Two coupled potential curves

(a) A particle on the line with two internal states has H = −d²/dx² + [[V₁, C], [C, V₂]] (ħ²/2m = 1), with V₁ = x² + 4x, V₂ = 9x² − 4x and C = 2. Enclose its lowest energy E₀.
(b) As in (a), with C = 3.
(c) As in (a), with C = 5.

Bounds are rounded outwards (lower ones down, upper ones up). Gaps and percentages come from the rounded numbers as printed.

(a) Each channel obeys −d²/dx² ≥ W′ − W² with a W of its own. So with Uᵢ = Vᵢ + Wᵢ′ − Wᵢ², H ≥ E if U₁ > E and (U₁ − E)(U₂ − E) ≥ C² everywhere.

The uncoupled oscillators' W₁ = x + 2 and W₂ = 3x − 2/3 give the constants −3 and 23/9, so E₀ ≥ −2/9 − √((25/9)² + 4) = −2/9 − √949/9 > −3.6451.

Take W₁ = W₂ = 2x/3 + 4/3, and E = −7/2. Then
  U₁ − E = 5x²/9 + 20x/9 + 43/18 = (5/9)(x + 2)² + 1/6
  U₂ − E = 77x²/9 − 52x/9 + 43/18
  (U₁ − E)(U₂ − E) − C² = 385x⁴/81 + 1280x³/81 + 241x²/27 − 688x/81 + 553/324 = (385/81)(x² + 128x/77 − 1/2)² + (32/189)(x − 7/4)² + 260x²/693
so E₀ ≥ −7/2 = −3.5.

Upper bound. Put exp(−a(x − bᵢ)²/2) in channel i, with overlap exp(−a(b₁ − b₂)²/4). For a = 1, b₁ = −2 and b₂ = −1, the channels' energies are 1/2 + 1/2 − 4 = −3 and 1/2 + 9/2 + 13 = 18, and their coupling is 2e^(−1/4). So E₀ ≤ 15/2 − √((21/2)² + 4e^(−1/2)) < −3.1149.

So −3.5000 ≤ E₀ ≤ −3.1149, a gap of 40% of the height above the lower adiabatic curve's minimum (0.962). Numerically (uncertified) E₀ ≈ −3.12229. On the same scale the lower bounds −3.6451 and −3.5000 miss it by 54% and 39%, and the upper by 0.77%.

(b) The uncoupled oscillators' W₁ = x + 2 and W₂ = 3x − 2/3 give the constants −3 and 23/9, so E₀ ≥ −2/9 − √((25/9)² + 9) = −2/9 − √1354/9 > −4.311.

Take W₁ = W₂ = x/2 + 1, and E = −15/4. Then
  U₁ − E = 3x²/4 + 3x + 13/4 = (3/4)(x + 2)² + 1/4
  U₂ − E = 35x²/4 − 5x + 13/4
  (U₁ − E)(U₂ − E) − C² = 105x⁴/16 + 45x³/2 + 127x²/8 − 13x/2 + 25/16 = (105/16)(x² + 12x/7 − 1/3)² + (27/28)(x + 14/27)² + 31/54
so E₀ ≥ −15/4 = −3.75.

Take W₁ = 5x/6 + 3/2 and W₂ = 5x/3, and E = −87/25. Then
  U₁ − E = 11x²/36 + 3x/2 + 619/300 = (11/36)(x + 27/11)² + 367/1650
  U₂ − E = 56x²/9 − 4x + 386/75
  (U₁ − E)(U₂ − E) − C² = 154x⁴/81 + 73x³/9 + 757x²/90 − 8x/15 + 18217/11250 = (x + 9/4)²[(154/81)(x − 9/77)² + 7211/27720] + (1/2)(x + 103/240)² + 25203/320000
so E₀ ≥ −87/25 = −3.48.

For a = 1, b₁ = −9/5 and b₂ = −4/5, the channels' energies are 1/2 + 1/2 − 99/25 = −74/25 and 1/2 + 9/2 + 224/25 = 349/25, and their coupling is 3e^(−1/4). So E₀ ≤ 11/2 − √((423/50)² + 9e^(−1/2)) < −3.276.

So −3.480 ≤ E₀ ≤ −3.276, a gap of 23% of the height above the lower adiabatic curve's minimum (0.903). Numerically (uncertified) E₀ ≈ −3.2903. On the same scale the lower bounds −4.311, −3.750 and −3.480 miss it by 113%, 51% and 21%, and the upper by 1.6%.

(c) The uncoupled oscillators' W₁ = x + 2 and W₂ = 3x − 2/3 give the constants −3 and 23/9, so E₀ ≥ −2/9 − √((25/9)² + 25) = −2/9 − 5√106/9 > −5.95.

Take W₁ = W₂ = x/3, and E = −19/4. Then
  U₁ − E = 8x²/9 + 4x + 61/12 = (8/9)(x + 9/4)² + 7/12
  U₂ − E = 80x²/9 − 4x + 61/12
  (U₁ − E)(U₂ − E) − C² = 640x⁴/81 + 32x³ + 910x²/27 + 121/144 = (640/81)x²(x + 81/40)² + 176x²/135 + 121/144
so E₀ ≥ −19/4 = −4.75.

Take W₁ = x/2 + 3/4 and W₂ = 2x + 1/4, and E = −13/3. Then
  U₁ − E = 3x²/4 + 13x/4 + 205/48 = (3/4)(x + 13/6)² + 3/4
  U₂ − E = 5x² − 5x + 301/48
  (U₁ − E)(U₂ − E) − C² = 15x⁴/4 + 25x³/2 + 1883x²/192 − 187x/192 + 4105/2304 = (15/4)(x² + 5x/3 − 1/12)² + (1/64)(x + 13/6)² + 323/192
so E₀ ≥ −13/3 > −4.34.

For a = 1, b₁ = −3/2 and b₂ = −1/2, the channels' energies are 1/2 + 1/2 − 15/4 = −11/4 and 1/2 + 9/2 + 17/4 = 37/4, and their coupling is 5e^(−1/4). So E₀ ≤ 13/4 − √(6² + 25e^(−1/2)) < −3.90.

So −4.34 ≤ E₀ ≤ −3.90, a gap of 44% of the height above the lower adiabatic curve's minimum (1.00). Numerically (uncertified) E₀ ≈ −3.997. On the same scale the lower bounds −5.95, −4.75 and −4.34 miss it by 195%, 75% and 34%, and the upper by 9.7%.